Testing the correlations of five spins 1/2

Let Cᵢⱼ = 4⟨Sᵢ·Sⱼ⟩, with ħ = 1. Does any state have these values?
  (a) C₁₂ = −1.1, C₁₃ = 0.1, C₁₄ = −0.2, C₁₅ = −1.8, C₂₃ = −1.7, C₂₄ = −0.5, C₂₅ = 0, C₃₄ = −0.8, C₃₅ = −1, C₄₅ = −1
  (b) C₁₂ = −0.3, C₁₃ = −1.1, C₁₄ = −0.8, C₁₅ = −1.1, C₂₃ = −0.9, C₂₄ = −0.5, C₂₅ = −1.5, C₃₄ = −1.1, C₃₅ = −0.6, C₄₅ = −0.9
  (c) C₁₂ = 0, C₁₃ = −1.5, C₁₄ = −0.3, C₁₅ = −0.3, C₂₃ = −1.5, C₂₄ = 0, C₂₅ = −1.5, C₃₄ = 0, C₃₅ = 0, C₄₅ = −0.3

(a) Each lies in a pair's range, [−3, 1]. The total spin S of a group fixes Σ Sᵢ·Sⱼ over its pairs at [S(S+1) − Σ s(s+1)]/2, and two groups with largest spins a ≥ b have a scalar product of at least −b(a + 1). So sums of C have floors, which the tables test on each group of sites.

For three sites, the sum over all pairs is at least 4·(3/4 − 3·(3/4))/2, at S = 1/2. The sum from each site in turn to the rest, such as C₁₂ + C₁₃, is at least 4·(−1/2)·2.
sites | all pairs ≥ −3 | each site with the rest ≥ −4
1 2 3 | −2.7 | −1, −2.8, −1.6
1 2 4 | −1.8 | −1.3, −1.6, −0.7
1 2 5 | −2.9 | −2.9, −1.1, −1.8
1 3 4 | −0.9 | −0.1, −0.7, −1
1 3 5 | −2.7 | −1.7, −0.9, −2.8
1 4 5 | −3 | −2, −1.2, −2.8
2 3 4 | −3 | −2.2, −2.5, −1.3
2 3 5 | −2.7 | −1.7, −2.7, −1
2 4 5 | −1.5 | −0.5, −1.5, −1
3 4 5 | −2.8 | −1.8, −1.8, −2

For four sites, the sum over all pairs is at least 4·(0 − 4·(3/4))/2, at S = 0. The sum from each site in turn to the rest, such as C₁₂ + C₁₃ + C₁₄, is at least 4·(−1/2)·(5/2). The three ways of splitting them into two pairs give sums such as C₁₃ + C₁₄ + C₂₃ + C₂₄, of at least 4·(−1)·2.
sites | all pairs ≥ −6 | each site with the rest ≥ −5 | two against two ≥ −8
1 2 3 4 | −4.2 | −1.2, −3.3, −2.4, −1.5 | −2.3, −3.8, −2.3
1 2 3 5 | −5.5 | −2.8, −2.8, −2.6, −2.8 | −3.4, −5.6, −2
1 2 4 5 | −4.6 | −3.1, −1.6, −1.7, −2.8 | −2.5, −4.4, −2.3
1 3 4 5 | −4.7 | −1.9, −1.7, −2, −3.8 | −3.8, −3.5, −2.1
2 3 4 5 | −5 | −2.2, −3.5, −2.3, −2 | −2.3, −3.5, −4.2

For five sites, the sum over all pairs is at least 4·(3/4 − 5·(3/4))/2, at S = 1/2. The sum from each site in turn to the rest, such as C₁₂ + C₁₃ + C₁₄ + C₁₅, is at least 4·(−1/2)·3.
sites | all pairs ≥ −6 | each site with the rest ≥ −6
1 2 3 4 5 | −8 | −3, −3.3, −3.4, −2.5, −3.8

So no state has them: C₁₂ + C₁₃ + C₁₄ + C₁₅ + C₂₃ + C₂₄ + C₂₅ + C₃₄ + C₃₅ + C₄₅ = −1.1 + 0.1 − 0.2 − 1.8 − 1.7 − 0.5 − 0.8 − 1 − 1 = −8 is 33% beyond its floor.

(b) Each lies in a pair's range, [−3, 1].

sites | all pairs ≥ −3 | each site with the rest ≥ −4
1 2 3 | −2.3 | −1.4, −1.2, −2
1 2 4 | −1.6 | −1.1, −0.8, −1.3
1 2 5 | −2.9 | −1.4, −1.8, −2.6
1 3 4 | −3 | −1.9, −2.2, −1.9
1 3 5 | −2.8 | −2.2, −1.7, −1.7
1 4 5 | −2.8 | −1.9, −1.7, −2
2 3 4 | −2.5 | −1.4, −2, −1.6
2 3 5 | −3 | −2.4, −1.5, −2.1
2 4 5 | −2.9 | −2, −1.4, −2.4
3 4 5 | −2.6 | −1.7, −2, −1.5

sites | all pairs ≥ −6 | each site with the rest ≥ −5 | two against two ≥ −8
1 2 3 4 | −4.7 | −2.2, −1.7, −3.1, −2.4 | −3.3, −3.1, −3
1 2 3 5 | −5.5 | −2.5, −2.7, −2.6, −3.2 | −4.6, −2.9, −3.5
1 2 4 5 | −5.1 | −2.2, −2.3, −2.2, −3.5 | −3.9, −2.8, −3.5
1 3 4 5 | −5.6 | −3, −2.8, −2.8, −2.6 | −3.6, −4.2, −3.4
2 3 4 5 | −5.5 | −2.9, −2.6, −2.5, −3 | −3.7, −4.4, −2.9

sites | all pairs ≥ −6 | each site with the rest ≥ −6
1 2 3 4 5 | −8.8 | −3.3, −3.2, −3.7, −3.3, −4.1

So no state has them: C₁₂ + C₁₃ + C₁₄ + C₁₅ + C₂₃ + C₂₄ + C₂₅ + C₃₄ + C₃₅ + C₄₅ = −0.3 − 1.1 − 0.8 − 1.1 − 0.9 − 0.5 − 1.5 − 1.1 − 0.6 − 0.9 = −8.8 is 47% beyond its floor.

(c) Each lies in a pair's range, [−3, 1].

sites | all pairs ≥ −3 | each site with the rest ≥ −4
1 2 3 | −3 | −1.5, −1.5, −3
1 2 4 | −0.3 | −0.3, 0, −0.3
1 2 5 | −1.8 | −0.3, −1.5, −1.8
1 3 4 | −1.8 | −1.8, −1.5, −0.3
1 3 5 | −1.8 | −1.8, −1.5, −0.3
1 4 5 | −0.9 | −0.6, −0.6, −0.6
2 3 4 | −1.5 | −1.5, −1.5, 0
2 3 5 | −3 | −3, −1.5, −1.5
2 4 5 | −1.8 | −1.5, −0.3, −1.8
3 4 5 | −0.3 | 0, −0.3, −0.3

sites | all pairs ≥ −6 | each site with the rest ≥ −5 | two against two ≥ −8
1 2 3 4 | −3.3 | −1.8, −1.5, −3, −0.3 | −3.3, −1.8, −1.5
1 2 3 5 | −4.8 | −1.8, −3, −3, −1.8 | −4.8, −1.8, −3
1 2 4 5 | −2.4 | −0.6, −1.5, −0.6, −2.1 | −2.1, −0.6, −2.1
1 3 4 5 | −2.4 | −2.1, −1.5, −0.6, −0.6 | −0.6, −2.1, −2.1
2 3 4 5 | −3.3 | −3, −1.5, −0.3, −1.8 | −1.5, −3.3, −1.8

sites | all pairs ≥ −6 | each site with the rest ≥ −6
1 2 3 4 5 | −5.4 | −2.1, −3, −3, −0.6, −2.1

All pass, which alone proves nothing. They belong to the mixture of 50% (1,3)(2,5)↑₄, 30% (2,3)↑₁↓₄↑₅ and 20% (1,5)(2,3)↑₄, where (i,j) is a singlet and an arrow a fully polarized spin.